16 free fermions in a polyomino of 13 squares

· · · A · ·
B C D E · ·
F G H I J K
L M · · · ·

A to M are unit squares. Spinless fermions fill the lowest 16 levels λₙ of the continuum −∇² in their union, which has hard walls. Bound each level and the total energy. Which level is sin πx sin πy?

Bounds are rounded outwards (lower ones down, upper ones up). Gaps and percentages come from the printed bounds.

With area 13, the Li–Yau bound on the sum is 2π×16²/13 ≥ 123.7. Cutting the region into rectangles, and freeing each side that isn't entirely wall, lowers every level. A rectangle's levels are π² times the sum of (half-waves/length)² along x and y:

piece | size | hard on | levels/π²
A | 1×1 | left, right, top | 1 + (1/2)² = 5/4; too high: 1 + (3/2)² = 13/4
BCFGLM | 2×3 | left, bottom, top | (1/4)² + (1/3)² = 25/144; (1/4)² + (2/3)² = 73/144; (3/4)² + (1/3)² = 97/144; (3/4)² + (2/3)² = 145/144; (1/4)² + 1 = 17/16; (3/4)² + 1 = 25/16; too high: (5/4)² + (1/3)² = 241/144
DEHI | 2×2 | bottom | 0 + (1/4)² = 1/16; (1/2)² + (1/4)² = 5/16; 0 + (3/4)² = 9/16; (1/2)² + (3/4)² = 13/16; 1 + (1/4)² = 17/16; 0 + (5/4)² = 25/16; 1 + (3/4)² = 25/16; too high: (1/2)² + (5/4)² = 29/16
JK | 2×1 | right, bottom, top | (1/4)² + 1 = 17/16; (3/4)² + 1 = 25/16; too high: (5/4)² + 1 = 41/16

Hard partitions raise every level:

piece | size | levels/π²
A | 1×1 | 1 + 1 = 2; too high: 1 + 2² = 5
BCDEFGHI | 4×2 | (1/4)² + (1/2)² = 5/16; (1/2)² + (1/2)² = 1/2; (3/4)² + (1/2)² = 13/16; (1/4)² + 1 = 17/16; (1/2)² + 1 = 5/4; 1 + (1/2)² = 5/4; (3/4)² + 1 = 25/16; (5/4)² + (1/2)² = 29/16; 1 + 1 = 2; (1/4)² + (3/2)² = 37/16; (1/2)² + (3/2)² = 5/2; (3/2)² + (1/2)² = 5/2; too high: (5/4)² + 1 = 41/16
JK, LM | 2×1 | (1/2)² + 1 = 5/4; 1 + 1 = 2; too high: (3/2)² + 1 = 13/4

Crouzeix–Raviart levels μₙ on triangles of diameter at most h give 1/λₙ ≤ 1/μₙ + (0.1893h)² (Liu). This proves λ₁₉ ≥ 24.2, which lets the Lehmann–Goerisch method turn 18 piecewise polynomial Ritz functions into lower bounds. Level by level, there are four lower bounds and two upper ones:

n | ≥ cut | ≥ enclosing 6×4 box | ≥ Liu | ≥ Lehmann | ≤ Ritz | ≤ partitioned
1 | 0.61 | 0.89 | 2.50 | 2.5178 | 2.5179 | 3.09
2 | 1.71 | 1.71 | 4.03 | 4.0629 | 4.0630 | 4.94
3 | 3.08 | 2.74 | 6.17 | 6.2230 | 6.2231 | 8.02
4 | 5.00 | 3.08 | 7.41 | 7.4909 | 7.4911 | 10.49
5 | 5.55 | 3.56 | 9.51 | 9.6358 | 9.6359 | 12.34
6 | 6.64 | 4.93 | 10.49 | 10.6194 | 10.6196 | 12.34
7 | 8.01 | 5.00 | 10.87 | 10.9966 | 10.9968 | 12.34
8 | 9.93 | 5.82 | 11.99 | 12.1256 | 12.1257 | 12.34
9 | 10.48 | 6.64 | 12.91 | 13.0882 | 13.0884 | 15.43
10 | 10.48 | 6.85 | 13.87 | 14.0456 | 14.0457 | 17.89
11 | 10.48 | 7.47 | 15.27 | 15.5150 | 15.5152 | 19.74
12 | 12.33 | 8.01 | 16.45 | 16.7244 | 16.7246 | 19.74
13 | 15.42 | 9.32 | 17.97 | 18.2734 | 18.2738 | 19.74
14 | 15.42 | 9.93 | 19.27 | 19.5885 | 19.5904 | 19.74
15 | 15.42 | 10.14 | 19.35 | 19.7391 | 19.7393 | 22.83
16 | 15.42 | 10.48 | 22.12 | 22.5923 | 22.5991 | 24.68

Below, bracketing sums the cut and partitioned columns, and the finer Liu row and the last row sum theirs. The other rows are separate runs. Rows with a polynomial degree use Lehmann–Goerisch and Ritz, on meshes that are plain or graded towards the re-entrant corners. Liu's totals are compared with the last upper bound.

method | size | total ≥ | total ≤ | gap/upper | time
bracketing | 4 and 4 pieces | 145 | 236 | 39% | –
Liu, h = 0.50 | 292 edges | 165.1 | – | 19% | 30 ms
Liu, h = 0.13 | 4912 edges | 200.1 | – | 1.5% | 0.5 s
degree 2 | 85 functions | no bound, as Ritz value 18 is 26.88 | 220.3 | – | 5 ms
degree 3 | 205 functions | 195.3 | 204.4 | 4.5% | 20 ms
degree 3, graded | 511 functions | 198.9 | 203.9 | 2.5% | 40 ms
degree 5, graded | 2341 functions | 203.238 | 203.250 | 0.0059% | 0.1 s

The function sin πx sin πy vanishes on every grid line, so 2π² = 19.739… is an exact level. Only the enclosure of λ₁₅ contains it, so it is that level, and simple. It has 13 nodal domains, where Courant's theorem allows 15.